When does a star of 5 + 5 + 10 relativistic bosons with masses 1, 3 and 4 collapse?

In the 3D continuum, H = Σ √(pᵢ² + mᵢ²) − GΣ mᵢmⱼ/rᵢⱼ, with ħ = c = 1. The bosons are 5 of mass 1 (A), 5 of mass 3 (B) and 10 of mass 4 (C). Bound G*, the coupling beyond which H has no lower bound.

Final and intermediate bounds are rounded outwards (lower ones down, upper ones up), with each t rounded up. Gaps come from the printed bounds.

1. Sharing out the pairs. By Kato's inequality, √(p² + m²) ≥ |p| ≥ 2/(πr) about any point. Split each pair's attraction between its two ends, and call a particle's total its load. Then H ≥ 0 if G times every load is at most 2/π. In units of G, the strengths total 10 for AA, 90 for BB, 720 for CC, 75 for AB, 200 for AC and 600 for BC.
Split evenly, each A carries (10 + 0.5·75 + 0.5·200)/5 = 29.5, B carries (90 + 0.5·75 + 0.5·600)/5 = 85.5 and C carries (720 + 0.5·200 + 0.5·600)/10 = 112. So G* ≥ 2/(π·112) ≥ 0.00568.
If A takes all of AB, A takes all of AC and B takes 0.63 of BC, each A carries (10 + 75 + 200)/5 = 57, B carries (90 + 0.63·600)/5 = 93.6 and C carries (720 + 0.37·600)/10 = 94.2. So G* ≥ 2/(π·94.2) ≥ 0.00675.

2. A collapsing state. √(p² + m²) ≤ |p| + m, and e^(−ar) has ⟨|p|⟩ = 8a/(3π). Clouds from e^(−ar) and e^(−br) have ⟨1/r₁₂⟩ = ab(a² + 3ab + b²)/(a + b)³, which is 5a/8 at a = b. Put A in a state so wide that only its rest mass counts, B in e^(−4λr) and C in e^(−5λr). The kinetic energy is at most the rest mass plus 560λ/(3π). The attraction is Gλ times 90·5·4/8 + 720·5·5/8 + 600·4·5·(4² + 3·4·5 + 5²)/9³ ≥ 4137.5. If that wins, ⟨H⟩ → −∞ as λ grows, so G* ≤ 560/(3π·4137.5) ≤ 0.01437.

Result: 0.00675 ≤ G* ≤ 0.01437. Relative to the upper bound, 0.01437, the gaps are 60.5% (even split) and 53.0% (tuned split).

Below collapse, use √(p² + m²) ≥ t|p| + m√(1 − t²) with t ≥ πG·load/2, so that t|p| cancels each load. From above, ⟨√(p² + m²)⟩ ≤ √(⟨p²⟩ + m²). At G = 0.005, t = 0.448, 0.736, 0.740 puts the lowest energy above 5·√(1 − 0.448²) + 15·√(1 − 0.736²) + 40·√(1 − 0.740²) ≥ 41.52. Step 2's state at λ = 0.24 puts it below 5 + 5·√(0.96² + 3²) + 10·√(1.2² + 4²) − 0.005·0.24·4137.5 ≤ 57.55, against the rest mass 60.

Second case. The bosons are 5 of mass 2 (A), 5 of mass 3 (B) and 10 of mass 4 (C).

1. Sharing out the pairs. In units of G, the strengths total 40 for AA, 90 for BB, 720 for CC, 150 for AB, 400 for AC and 600 for BC.
Split evenly, each A carries (40 + 0.5·150 + 0.5·400)/5 = 63, B carries (90 + 0.5·150 + 0.5·600)/5 = 93 and C carries (720 + 0.5·400 + 0.5·600)/10 = 122. So G* ≥ 2/(π·122) ≥ 0.00521.
If A takes 0.4 of AB, A takes all of AC and B takes 0.53 of BC, each A carries (40 + 0.4·150 + 400)/5 = 100, B carries (90 + 0.6·150 + 0.53·600)/5 = 99.6 and C carries (720 + 0.47·600)/10 = 100.2. So G* ≥ 2/(π·100.2) ≥ 0.00635.

2. A collapsing state. Put A in e^(−2λr), B in e^(−3λr) and C in e^(−4λr). The kinetic energy is at most the rest mass plus 520λ/(3π). The attraction is Gλ times 40·5·2/8 + 90·5·3/8 + 720·5·4/8 + 150·2·3·(2² + 3·2·3 + 3²)/5³ + 400·2·4·(2² + 3·2·4 + 4²)/6³ + 600·3·4·(3² + 3·3·4 + 4²)/7³ ≥ 4174.2. If that wins, ⟨H⟩ → −∞ as λ grows, so G* ≤ 520/(3π·4174.2) ≤ 0.01322.

Result: 0.00635 ≤ G* ≤ 0.01322. Relative to the upper bound, 0.01322, the gaps are 60.6% (even split) and 52.0% (tuned split).

At G = 0.004, t = 0.629, 0.626, 0.630 puts the lowest energy above 10·√(1 − 0.629²) + 15·√(1 − 0.626²) + 40·√(1 − 0.630²) ≥ 50.53. Step 2's state at λ = 0.27 puts it below 5·√(0.54² + 2²) + 5·√(0.81² + 3²) + 10·√(1.08² + 4²) − 0.004·0.27·4174.2 ≤ 62.82, against the rest mass 65.

Third case. The bosons are 5 of mass 3 (A), 5 of mass 6 (B) and 10 of mass 10 (C).

1. Sharing out the pairs. In units of G, the strengths total 90 for AA, 360 for BB, 4500 for CC, 450 for AB, 1500 for AC and 3000 for BC.
Split evenly, each A carries (90 + 0.5·450 + 0.5·1500)/5 = 213, B carries (360 + 0.5·450 + 0.5·3000)/5 = 417 and C carries (4500 + 0.5·1500 + 0.5·3000)/10 = 675. So G* ≥ 2/(π·675) ≥ 0.000943.
If A takes all of AB, A takes all of AC and B takes 0.75 of BC, each A carries (90 + 450 + 1500)/5 = 408, B carries (360 + 0.75·3000)/5 = 522 and C carries (4500 + 0.25·3000)/10 = 525. So G* ≥ 2/(π·525) ≥ 0.001212.

2. A collapsing state. Put A in e^(−λr), B in e^(−3λr) and C in e^(−5λr). The kinetic energy is at most the rest mass plus 560λ/(3π). The attraction is Gλ times 90·5·1/8 + 360·5·3/8 + 4500·5·5/8 + 450·3·(1² + 3·3 + 3²)/4³ + 1500·5·(1² + 3·5 + 5²)/6³ + 3000·3·5·(3² + 3·3·5 + 5²)/8³ ≥ 23561. If that wins, ⟨H⟩ → −∞ as λ grows, so G* ≤ 560/(3π·23561) ≤ 0.002522.

Result: 0.001212 ≤ G* ≤ 0.002522. Relative to the upper bound, 0.002522, the gaps are 62.6% (even split) and 51.9% (tuned split).

At G = 0.0009, t = 0.577, 0.738, 0.743 puts the lowest energy above 15·√(1 − 0.577²) + 30·√(1 − 0.738²) + 100·√(1 − 0.743²) ≥ 99.42. Step 2's state at λ = 0.65 puts it below 5·√(0.65² + 3²) + 5·√(1.95² + 6²) + 10·√(3.25² + 10²) − 0.0009·0.65·23561 ≤ 138.26, against the rest mass 145.